Thermal magnetization of the spin-½ anisotropic XY antiferromagnet in a field on the comb at T = 8

The infinite comb has sites A and B in each cell (x). The bonds are A–A(1), A–B and their translates, where a bare letter means cell 0. Each site has Pauli matrices X, Y, Z, and H is the sum of 2 XᵢXⱼ + YᵢYⱼ over bonds and −Zᵢ over sites. Bound ⟨Z₁⟩, where spin 1 is on A, in any equilibrium state at temperature T = 8 that has all of H's symmetries.

Bounds are rounded outwards (lower ones down, upper ones up), unless marked "about". Gaps come from the printed numbers.

In equilibrium no local operator a can lower the free energy, which gives the energy–entropy balance ⟨a†[H,a]⟩/T ≥ ⟨a†a⟩ ln(⟨a†a⟩/⟨aa†⟩). The right side is convex, and so at least its tangent (1 + t)⟨a†a⟩ − c⟨aa†⟩ whenever c ≥ eᵗ.

Number the nearby sites 2 = A(1), 3 = A(−1), 4 = B, 5 = A(2), 6 = B(1). Then [H, X₁] = −2iZ₁Y₂ − 2iZ₁Y₃ − 2iZ₁Y₄ − 2iY₁ and [H, Z₁] = −4iY₁X₂ − 4iY₁X₃ + 2iX₁Y₂ + 2iX₁Y₃ − 4iY₁X₄ + 2iX₁Y₄, and so on. Symmetry, with complex conjugation, reduces the averages needed below to m₁ = ⟨Z₁⟩, m₂ = ⟨X₁X₂⟩, m₃ = ⟨Y₁Y₂⟩, m₄ = ⟨Y₁Y₄⟩, m₅ = ⟨X₁X₄⟩, m₆ = ⟨Z₁Z₂⟩, m₇ = ⟨Z₁Y₂Y₃⟩, m₈ = ⟨Z₁Y₂Y₄⟩, m₉ = ⟨Z₁X₂X₃⟩ and m₁₀ = ⟨Z₁X₂X₄⟩. Each inequality is scaled to whole numbers.

For a lower bound:
a = X₂ + iY₂ has ⟨a†a⟩ = 2 − 2m₁, ⟨aa†⟩ = 2 + 2m₁ and ⟨a†[H,a]⟩ = −4 + 4m₁ − 8m₂ − 4m₃ − 2m₄ − 4m₅, and with t = 1/2, c = 5/3 gives −2 + 82m₁ − 12m₂ − 6m₃ − 3m₄ − 6m₅ ≥ 0.
As no m exceeds 1 in size, m₁ ≥ −25/82, about −0.305.

For an upper bound:
a = X₂ − iY₂ − X₁ + iY₁ has ⟨a†a⟩ = 4 + 4m₁ − 2m₂ − 2m₃, ⟨aa†⟩ = 4 − 4m₁ − 2m₂ − 2m₃ and ⟨a†[H,a]⟩ = 8 − 4m₁ − 20m₂ − 12m₃ − 4m₄ − 8m₅ − 12m₆ − 4m₇ − 4m₈ − 8m₉ − 8m₁₀, and with t = 1/2, c = 5/3 gives 10 − 79m₁ − 17m₂ − 11m₃ − 3m₄ − 6m₅ − 9m₆ − 3m₇ − 3m₈ − 6m₉ − 6m₁₀ ≥ 0.
a = X₂ − iY₂ + X₁ − iY₁ has ⟨a†a⟩ = 4 + 4m₁ + 2m₂ + 2m₃, ⟨aa†⟩ = 4 − 4m₁ + 2m₂ + 2m₃ and ⟨a†[H,a]⟩ = 8 + 20m₁ − 12m₂ − 4m₃ − 4m₄ − 8m₅ + 12m₆ + 4m₇ + 4m₈ + 8m₉ + 8m₁₀, and with t = 1, c = 11/4 gives 8 − 33m₁ + 2m₃ − m₄ − 2m₅ + 3m₆ + m₇ + m₈ + 2m₉ + 2m₁₀ ≥ 0.
Added with weights 1, 3, these make 34 − 178m₁ − 17m₂ − 5m₃ − 6m₄ − 12m₅ ≥ 0. As no m exceeds 1 in size, m₁ ≤ 37/89, about 0.416.

Imposing this for every a on k connected sites, at 12 equally spaced t up to ±1.1, with stationarity and positive density matrices on k + 1 sites, is a semidefinite program. Gaps are relative to a 14-site cluster's uncertified 0.11.
k | shapes of k sites | unknown averages | m₁ ≥ | m₁ ≤ | gap | time
1 | 2 | 8 | −0.233 | 0.377 | 555% | 0.3 s
2 | 2 | 26 | 0.019 | 0.210 | 174% | 0.3 s
3 | 2 | 134 | 0.070 | 0.153 | 75% | 3 s

At k = 3, the range is [−0.960, 0.960] without the balance inequalities, [0.049, 0.289] with only the negative t, [0.053, 0.160] with only the positive t, and [0.064, 0.156] with four t up to ±0.9. Leaving out stationarity gives [0.050, 0.174]. At other temperatures, with the t spaced to suit, it is [0.028, 0.035] at T = 32, [0.049, 0.072] at T = 16, [0.049, 0.283] at T = 4 and [−0.018, 0.357] at T = 2.